How low can the lattice energy of rigid-ion YTeF be, over all crystal structures?

Ions are modelled as classical hard spheres with central point charges: Y³⁺ of radius 0.9 Å, Te²⁻ of radius 2.2 Å and F⁻ of radius 1.35 Å. Two ions that don't overlap have the energy Z_i Z_j/r, with r in Å, so the unit is e²/(4πε₀ Å), about 14.4 eV. The radii only define a model, which needn't reproduce a real compound. Bound E₀, the infimum of the Ewald energy per formula unit over all periodic arrangements with the composition YTeF, at any density and with any cell.

Bounds are rounded outwards (lower ones down, upper ones up), and the separate crystals' energies up. Gaps come from the printed bounds, as does the final percentage saved, which is rounded up.

Onsager spreads each charge over its ion's surface. By Newton's theorem no pair energy changes, and the total with the self-energies Z²/(2R) is a nonnegative field energy. So E₀ ≥ −(9/0.9 + 4/2.2 + 1/1.35)/2 ≈ −(10 + 1.8182 + 0.7407)/2 ≥ −6.28. Shells of like sign may overlap, since that only lowers their repulsion. So the cations' shells can grow by δ if the anions' shrink by δ. The best δ solves 9/(0.9 + δ)² = 4/(2.2 − δ)² + 1/(1.35 − δ)², and δ = 0.65 gives E₀ ≥ −(9/1.55 + 4/1.55 + 1/0.7)/2 ≈ −(5.8065 + 2.5806 + 1.4286)/2 ≥ −4.908.

The contact distances are Y–Y 1.8, Y–Te 3.1, Y–F 2.25, Te–Te 4.4, Te–F 3.55, F–F 2.7, and the radius ratios are 0.41 and 0.67. Each structure type (or its antitype) below has its free parameters tuned within a range and is shrunk until ions touch. Only the nearest shells are listed.
type | Te around Y | F around Y | touching, to 0.5% | volume (Å³) | E, at most
half-Heusler | 4 at 3.10, 12 at 5.94 | 4 at 3.10, 12 at 5.94 | Y–Te | 91.7 | −3.779
PbFCl (c/a = 1.97) | 4 at 3.21, 1 at 3.90 | 4 at 2.97, 8 at 5.31 | Te–Te, Te–F | 84.2 | −3.712
The first is F-43m with a = 7.159, Te at (0, 0, 0), F at (1/2, 1/2, 1/2), Y at (1/4, 1/4, 1/4). Separate crystals, (1/3) Y₂Te₃ (corundum type, −7.848 each) + (1/3) YF₃ (ReO₃ type, −3.979 each), give −3.942, which is lower.
The half-Heusler type lies 1.129 above the better smearing bound. No shells overlap in it, so all of that is field energy.

More generally, replace each pair energy by a smooth h_ij(r) that is no larger beyond contact. If the matrix of Fourier transforms ĥ_ij(k) is positive semidefinite, the sum of h over all pairs and self-pairs is a sum of squares over k, so E₀ ≥ −[h_YY(0) + h_TeTe(0) + h_FF(0)]/2. A semidefinite program takes h_ij as a Gaussian-smoothed pair energy plus a polynomial in r² times a Gaussian, and interval arithmetic verifies it. Its dual is the relaxed optimum, a set of neighbour shells (uncertified, and counted only above 0.02 neighbours) that no crystal need have. Gaps are relative to the best lattice energy found.
method | Te touching Y | F touching Y | h_YY(0), h_TeTe(0), h_FF(0) | lower bound | gap | seconds (per Gaussian width)
ionic radii | – | – | 10.000, 1.818, 0.741 | −6.28 | 59% | –
shifted radii | – | – | 5.806, 2.581, 1.429 | −4.908 | 25% | –
degree 3 | 4.88 | 3.85 | 4.662, 2.588, 1.459 | −4.355 | 10% | 1.5
degree 7 | 4.08 | 3.23 | 4.389, 2.585, 1.437 | −4.206 | 6.7% | 2.0
degree 15 | 3.95 | 3.19 | 4.383, 2.566, 1.429 | −4.189 | 6.3% | 3.4
degree 23 | 3.95 | 3.19 | 4.384, 2.565, 1.428 | −4.189 | 6.3% | 6.5
So −4.189 ≤ E₀ ≤ −3.942.

nearest shells | relaxed optimum | half-Heusler type
Y around Y | 10.5 at 4.47, 5.13 at 5.66 | 12 at 5.06, 6 at 7.16
Te around Y | 3.95 at 3.10, 6.76 at 5.18 | 4 at 3.10, 12 at 5.94
F around Y | 3.19 at 2.25, 8.61 at 4.29 | 4 at 3.10, 12 at 5.94
Te around Te | 3.06 at 4.40, 14.2 at 6.14 | 12 at 5.06, 6 at 7.16
F around Te | 8.72 at 3.55, 3.44 at 5.24 | 6 at 3.58, 8 at 6.20
F around F | 4.24 at 2.70, 9.38 at 4.33 | 12 at 5.06, 6 at 7.16
Without the hard cores between like charges, the bound falls to −4.438, and the optimum has Te–Te pairs at 4.19, Te–F pairs at 2.89 and F–F pairs at 1.76.

So forming YTeF from the separate crystals above can save at most 6.3% of their lattice energy.